Bounds from the relative motion of a pair: 7 bosons in a 2D trap at coupling 0.9

In the 2D continuum and in oscillator units, 7 bosons have H = Σ (pᵢ² + rᵢ²)/2 + Σ 0.9/rᵢⱼ, with 21 pairs. Bound the lowest energy E.

Final and intermediate bounds are rounded outwards (lower ones down, upper ones up), with their coefficients rounded in the safe direction. Gaps come from the printed bounds.

1. Hall and Post's identity. Σ pᵢ² = ((Σ pᵢ)² + Σ (pᵢ − pⱼ)²)/7, and the same holds for positions. So H is the centre of mass, at 1, plus 2/7 of a sum over pairs of h = −∇² + r²/4 + 3.15/r.

2. The pair. If φu > 0 and Q = r(h − ε)(φu)/φ ≥ 0, then h ≥ ε at that angular momentum, by Barta's inequality. The polynomial u is the series solution of Q = 0, cut off and rounded down.
ε = 3.14, φ = exp(−0.165r²): Q = −ru″ − (1 − 0.66r²)u′ + (3.15 − 2.48r + 0.1411r³)u.
Then u = 1 + 3.1r gives Q ≥ 0.05 + 7.28r − 5.65r² + 0.141r³ + 0.437r⁴ ≥ r(r − 1.972)²(1.8645 + 0.437r), term by term.
ε = 3.375, φ = exp(−0.24r²): Q = −ru″ − (1 − 0.96r²)u′ + (3.15 − 2.415r + 0.0196r³)u.
Then u = 1 + 3.15r + 1.876r² gives Q ≥ 0.0035r + 1.3261r² − 0.90902r³ + 0.06174r⁴ + 0.036769r⁵ ≥ r²(r − 2.37)²(0.2360 + 0.036769r), term by term.
The first polynomial gives E ≥ 1 + 6·3.14 = 19.84, and the last E ≥ 1 + 6·3.375 = 21.25.

3. A trial state. With all 7 in exp(−r²/2), the relative motion has the oscillator energy 6, half of it kinetic, and Σ⟨1/rᵢⱼ⟩ = 21·√(π/2) ≤ 26.320.

4. The upper bound. Stretching only the relative coordinates by t gives ⟨H⟩ ≤ 1 + 3/t² + 3t² + 23.688/t. At t = 1.66, E ≤ 24.626.

Result: 21.25 ≤ E ≤ 24.626. Relative to the trial energy's rise above the free level, 24.626 − 7 = 17.626, the gaps are 27.2% (first polynomial) and 19.2% (last polynomial). The pair's numerical solution, which guided each ε, would raise 21.25 to 21.407 (uncertified).

Second case. 7 bosons have H = Σ (pᵢ² + rᵢ²)/2 + Σ 1.4/rᵢⱼ, with 21 pairs.

1. Hall and Post's identity. Σ pᵢ² = ((Σ pᵢ)² + Σ (pᵢ − pⱼ)²)/7, and the same holds for positions. So H is the centre of mass, at 1, plus 2/7 of a sum over pairs of h = −∇² + r²/4 + 4.9/r.

2. The pair.
ε = 3.9, φ = exp(−0.135r²): Q = −ru″ − (1 − 0.54r²)u′ + (4.9 − 3.36r + 0.1771r³)u.
Then u = 1 + 4.9r gives Q ≥ 20.6r − 13.9r² + 0.177r³ + 0.867r⁴ ≥ r(r − 2.245)²(4.0698 + 0.867r), term by term.
ε = 4.16, φ = exp(−0.205r²): Q = −ru″ − (1 − 0.82r²)u′ + (4.9 − 3.34r + 0.0819r³)u.
Then u = 1 + 4.9r + 5.1r² gives Q ≥ 0.27r + 12.6r² − 8.59r³ + 0.401r⁴ + 0.417r⁵ ≥ r²(r − 2.320)²(2.3358 + 0.417r), term by term.
ε = 4.276, φ = exp(−0.245r²): Q = −ru″ − (1 − 0.98r²)u′ + (4.9 − 3.296r + 0.0099r³)u.
Then u = 1 + 4.9r + 5.178r² + 1.558r³ gives Q ≥ 0.002r + 0.0018r² + 0.72629r³ − 0.50614r⁴ + 0.051262r⁵ + 0.015424r⁶ ≥ r³(r − 2.4)²(0.125 + 0.015424r), term by term.
The first polynomial gives E ≥ 1 + 6·3.9 = 24.4, and the last E ≥ 1 + 6·4.276 ≥ 26.65.

3. A trial state. As in the last case.

4. The upper bound. Stretching only the relative coordinates by t gives ⟨H⟩ ≤ 1 + 3/t² + 3t² + 36.848/t. At t = 1.9, E ≤ 32.06.

Result: 26.65 ≤ E ≤ 32.06. Relative to the trial energy's rise above the free level, 32.06 − 7 = 25.06, the gaps are 30.6% (first polynomial) and 21.6% (last polynomial). The pair's numerical solution would raise 26.65 to 26.71 (uncertified).

Third case. 7 bosons have H = Σ (pᵢ² + rᵢ²)/2 + Σ 2/rᵢⱼ, with 21 pairs.

1. Hall and Post's identity. Σ pᵢ² = ((Σ pᵢ)² + Σ (pᵢ − pⱼ)²)/7, and the same holds for positions. So H is the centre of mass, at 1, plus 2/7 of a sum over pairs of h = −∇² + r²/4 + 7/r.

2. The pair.
ε = 4.8, φ = exp(−0.14r²): Q = −ru″ − (1 − 0.56r²)u′ + (7 − 4.24r + 0.1716r³)u.
Then u = 1 + 7r gives Q ≥ 44.76r − 25.76r² + 0.1716r³ + 1.201r⁴ ≥ r(r − 2.627)²(6.4816 + 1.201r), term by term.
ε = 4.99, φ = exp(−0.18r²): Q = −ru″ − (1 − 0.72r²)u′ + (7 − 4.27r + 0.1204r³)u.
Then u = 1 + 7r + 11r² gives Q ≥ 0.73r + 52.1r² − 31.1r³ + 0.842r⁴ + 1.32r⁵ ≥ r²(r − 2.6)²(7.70 + 1.32r), term by term.
ε = 5.14, φ = exp(−0.225r²): Q = −ru″ − (1 − 0.9r²)u′ + (7 − 4.24r + 0.0475r³)u.
Then u = 1 + 7r + 11r² + 5.9r³ gives Q ≥ 0.76r + 0.52r² + 14.5r³ − 8.76r⁴ + 0.522r⁵ + 0.280r⁶ ≥ r³(r − 2.67)²(2.017 + 0.280r), term by term.
ε = 5.189, φ = exp(−0.245r²): Q = −ru″ − (1 − 0.98r²)u′ + (7 − 4.209r + 0.0099r³)u.
Then u = 1 + 7r + 11.19r² + 6.191r³ + 1.136r⁴ gives Q ≥ 0.031r + 0.008r² + 0.00459r³ + 0.16492r⁴ − 0.21753r⁵ + 0.061290r⁶ + 0.011246r⁷ ≥ r⁴(r − 1.31)²(0.09075 + 0.011246r), term by term.
The first polynomial gives E ≥ 1 + 6·4.8 = 29.8, and the last E ≥ 1 + 6·5.189 ≥ 32.13.

3. A trial state. As in the last case.

4. The upper bound. Stretching only the relative coordinates by t gives ⟨H⟩ ≤ 1 + 3/t² + 3t² + 52.64/t. At t = 2.1, E ≤ 39.98.

Result: 32.13 ≤ E ≤ 39.98. Relative to the trial energy's rise above the free level, 39.98 − 7 = 32.98, the gaps are 30.9% (first polynomial) and 23.8% (last polynomial). The pair's numerical solution would raise 32.13 to 32.27 (uncertified).